Three-index conditions on a few orbitals: P₂⁻ at 2.4 Å, (7e, 6o)

The bond is stretched from 1.98 to 2.4 Å. H is the Coulomb Hamiltonian of 7 electrons in the 6 natural orbitals of a ²B₂g CASSCF/def2-SVP solution, with 12 inner orbitals (4 ag, 1 b₂g, 1 b₃g, 4 b₁u, 1 b₂u, 1 b₃u) kept full. This finite model is defined by its integrals in double precision, and its lower bounds say nothing about the continuum.

Orbitals (D2h labels; main atomic weights):
1 (b₃u): π; P 3p 100%
2 (ag): σ; P 3p 99%
3 (b₂u): π; P 3p 100%
4 (b₂g): π*; P 3p 99%
5 (b₃g): π*; P 3p 100%
6 (b₁u): σ*; P 3p 89%, P 3s 10%

The determinant Φ with occupations |222100⟩ and unpaired spins up lies at −681.1545 hartree. E is H's lowest doublet eigenvalue, in millihartree (mEh) from there, and −E will be called the correlation energy. On which orbitals must T1 and T2′ be imposed to mend the DQG lower bound?

Energy bounds are rounded outwards (lower ones down, upper ones up). The gaps and percentages that follow come from the printed numbers.

⟨H⟩ is linear in the one- and two-electron density matrices (the moments), so its minimum under conditions that every state obeys is a lower bound, here certified in interval arithmetic. The minimizing moments are called the optimum. With annihilators a, occupations n = a†a and their total N, ⟨B†B⟩ ≥ 0 for any linear combination B of monomials aa (D), a†a† (Q) or a†a (G). For aaa (T1) or a†aa (T2), the three-electron terms cancel in ⟨B†B + BB†⟩ ≥ 0. T2′ is ⟨B†B + CC†⟩ ≥ 0, where C is of type a†aa and B adds single annihilators to it. With S_z = S = 1/2, the sum rules are ⟨X(N↑ − 4)⟩ = ⟨X(N↓ − 3)⟩ = ⟨XS₊⟩ = 0 for X = 1 or a†a.

Full CI (27 ²B₂g functions) gives a state Ψ with the leading weights |222100⟩ 0.831, |220120⟩ 0.075, |121210⟩ 0.035, |211111⟩ 0.019, |112201⟩ 0.015, |202102⟩ 0.010 and occupations 1.936, 1.929, 1.774, 1.059, 0.230, 0.073. Another doublet lies only about 5.7 mEh higher, so an optimum may resemble a mixture of states more than Ψ. Ψ proves E ≤ −100.278 and is numerically exact, so a lower bound's gap to that is its own slack. DQG gives E ≥ −109.48 in 0.06 s, a gap of 9.202 mEh, or 9.2% of the correlation energy.

Restricted to k orbitals, T1 and T2′ are matrices with one row for each operator, or C(2k,3) + 2k C(2k,2) + 2k rows. The DQG optimum, with (uncertified) occupations 1.861, 1.917, 1.778, 0.891, 0.463, 0.090, violates them by over 10⁻⁵ on 4 of the 15 pairs, 15 of the 20 triples and 15 of the 15 quadruples of orbitals. An eigenvalue is the least value of a condition's mean square over B with coefficients of norm 1. Each line below adds the conditions on one of the most violated sets to DQG, or on all sets of a size at once, as separate matrices.
orbitals | rows | lowest eigenvalue | E ≥ | DQG gap closed
{1,4} | 32 | −0.013 | −109.34 | 1.5%
{3,5} | 32 | −0.011 | −109.33 | 1.6%
{1,4,5} | 116 | −0.014 | −109.28 | 2.2%
{3,4,5} | 116 | −0.013 | −109.27 | 2.3%
{1,2,4} | 116 | −0.013 | −109.30 | 2.0%
{1,3,4,5} | 288 | −0.027 | −107.98 | 16%
{2,3,5,6} | 288 | −0.018 | −108.48 | 11%
{1,2,4,6} | 288 | −0.015 | −108.58 | 9.8%
{1,2,4,5} | 288 | −0.014 | −109.24 | 2.6%
all pairs | 480 | – | −109.20 | 3.0%
all triples | 2320 | – | −108.23 | 14%
all quadruples | 4320 | – | −106.17 | 36%

Now grow the best of those quadruples, 1, 3 [π] and 4, 5 [π*], by adding each time the orbital that exposes the lowest eigenvalue. The DQG optimum violates T1 on the set. For B = a₄↓a₄↑a₁↓ (braces are anticommutators), {B†, B} = n₁↓n₄↑n₄↓ + (1−n₁↓)(1−n₄↑)(1−n₄↓) = 1 − n₁↓ − n₄↑ − n₄↓ + n₁↓n₄↑ + n₁↓n₄↓ + n₄↑n₄↓ has the mean 0.008 in Ψ, but −0.013 in that optimum.
The DQG optimum violates T2′ on the set. Take B₁ = a†₄↓a₃↓a₃↑ and B₂ = a†₁↓a₅↓a₃↑.
rounded mean of | Ψ | DQG
{B₁†, B₁} = n₃↑n₃↓(1−n₄↓) + (1−n₃↑)(1−n₃↓)n₄↓ = n₄↓ + n₃↑n₃↓ − n₃↑n₄↓ − n₃↓n₄↓ | 0.852 | 0.817
{B₂†, B₂} = (1−n₁↓)n₃↑n₅↓ + n₁↓(1−n₃↑)(1−n₅↓) | 0.013 | 0.000
{B₁†, B₂} = −[n₃↑ + (1−n₃↑)]a†₁↓a†₃↓a₅↓a₄↓ = −a†₁↓a†₃↓a₅↓a₄↓ | 0.069 | 0.114
In the last column B₂ has a mean square of about zero, which by Cauchy–Schwarz leaves no room for such a cross term. For B = B₁ − 5B₂, ⟨B†B + BB†⟩ = 0.817 + 25×0.000 − 10×0.114 = −0.323, against 0.487 in Ψ. With 288 rows on {1,3,4,5} (0.1 s), E ≥ −107.98: 16% of the DQG gap is closed.

Adding orbital 2 or 6 would expose an eigenvalue of −0.0060 or −0.013, so 6 [σ*] is next. The previous optimum violates T1 on the enlarged set. For B = a₆↑a₅↑a₃↓, {B†, B} = n₃↓n₅↑n₆↑ + (1−n₃↓)(1−n₅↑)(1−n₆↑) = 1 − n₃↓ − n₅↑ − n₆↑ + n₃↓n₅↑ + n₃↓n₆↑ + n₅↑n₆↑ has the mean 0.008 in Ψ, but −0.002 in that optimum.
The previous optimum violates T2′ on the enlarged set. Take B₁ = a†₁↓a₆↑a₅↓, B₂ = a†₁↑a₆↑a₅↑ and B₃ = a†₄↓a₆↑a₃↓.
rounded mean of | Ψ | optimum
{B₁†, B₁} = (1−n₁↓)n₅↓n₆↑ + n₁↓(1−n₅↓)(1−n₆↑) = n₁↓ − n₁↓n₅↓ − n₁↓n₆↑ + n₅↓n₆↑ | 0.851 | 0.826
{B₂†, B₂} = (1−n₁↑)n₅↑n₆↑ + n₁↑(1−n₅↑)(1−n₆↑) | 0.842 | 0.664
{B₃†, B₃} = n₃↓(1−n₄↓)n₆↑ + (1−n₃↓)n₄↓(1−n₆↑) | 0.029 | 0.018
{B₁†, B₂} = −[n₆↑ + (1−n₆↑)]a†₁↑a†₅↓a₅↑a₁↓ = −a†₁↑a†₅↓a₅↑a₁↓ | −0.006 | −0.006
{B₁†, B₃} = −[n₆↑ + (1−n₆↑)]a†₄↓a†₅↓a₃↓a₁↓ = −a†₄↓a†₅↓a₃↓a₁↓ | 0.069 | 0.100
{B₂†, B₃} = −[n₆↑ + (1−n₆↑)]a†₄↓a†₅↑a₃↓a₁↑ = −a†₄↓a†₅↑a₃↓a₁↑ | −0.079 | −0.082
For B = B₁ − B₂ − 7B₃, the last column gives ⟨B†B + BB†⟩ = 0.826 + 0.664 + 49×0.018 + 2×0.006 − 14×0.100 − 14×0.082 = −0.164, against 1.054 in Ψ. With 580 rows on {1,3,4,5,6} (0.3 s), E ≥ −107.21: 25% of the DQG gap is closed.

Orbital 2 [σ] comes last. The previous optimum violates T1 on the enlarged set. Take B₁ = a₆↑a₅↑a₃↓ and B₂ = a₆↓a₆↑a₂↑.
rounded mean of | Ψ | optimum
{B₁†, B₁} = n₃↓n₅↑n₆↑ + (1−n₃↓)(1−n₅↑)(1−n₆↑) = 1 − n₃↓ − n₅↑ − n₆↑ + n₃↓n₅↑ + n₃↓n₆↑ + n₅↑n₆↑ | 0.008 | 0.007
{B₂†, B₂} = n₂↑n₆↑n₆↓ + (1−n₂↑)(1−n₆↑)(1−n₆↓) | 0.002 | 0.001
{B₁†, B₂} = −[n₆↑ + (1−n₆↑)]a†₃↓a†₅↑a₆↓a₂↑ = −a†₃↓a†₅↑a₆↓a₂↑ | −0.001 | −0.009
In the last column the cross term's size exceeds the Cauchy–Schwarz limit √(0.007×0.001) = 0.003. For B = B₁ + B₂, ⟨B†B + BB†⟩ = 0.007 + 0.001 − 2×0.009 = −0.010, against 0.008 in Ψ.
The previous optimum violates T2′ on the enlarged set. Take B₁ = a†₆↓a₆↑a₅↑ and B₂ = a†₃↓a₆↑a₂↑.
rounded mean of | Ψ | optimum
{B₁†, B₁} = n₅↑n₆↑(1−n₆↓) + (1−n₅↑)(1−n₆↑)n₆↓ = n₆↓ + n₅↑n₆↑ − n₅↑n₆↓ − n₆↑n₆↓ | 0.012 | 0.010
{B₂†, B₂} = n₂↑(1−n₃↓)n₆↑ + (1−n₂↑)n₃↓(1−n₆↑) | 0.001 | 0.001
{B₁†, B₂} = [n₆↑ + (1−n₆↑)]a†₃↓a†₅↑a₆↓a₂↑ = a†₃↓a†₅↑a₆↓a₂↑ | 0.001 | 0.009
In the last column the cross term's size exceeds the Cauchy–Schwarz limit √(0.010×0.001) = 0.003. For B = B₁ − B₂, ⟨B†B + BB†⟩ = 0.010 + 0.001 − 2×0.009 = −0.007, against 0.011 in Ψ. With 1,024 rows on {1,2,3,4,5,6} (0.6 s), E ≥ −102.256: 79% of the DQG gap is closed, and 1.978 mEh (2.0% of the correlation energy) is left.

Leaving one orbital out loses part of the full gain, from DQG to T1 and T2′ on all orbitals:
orbital | occupation in Ψ | E ≥ | share of the full gain lost
1 [π] | 1.936 | −107.91 | 78%
2 [σ] | 1.929 | −107.21 | 69%
3 [π] | 1.774 | −107.95 | 79%
4 [π*] | 1.059 | −107.08 | 67%
5 [π*] | 0.230 | −107.46 | 72%
6 [σ*] | 0.073 | −107.59 | 74%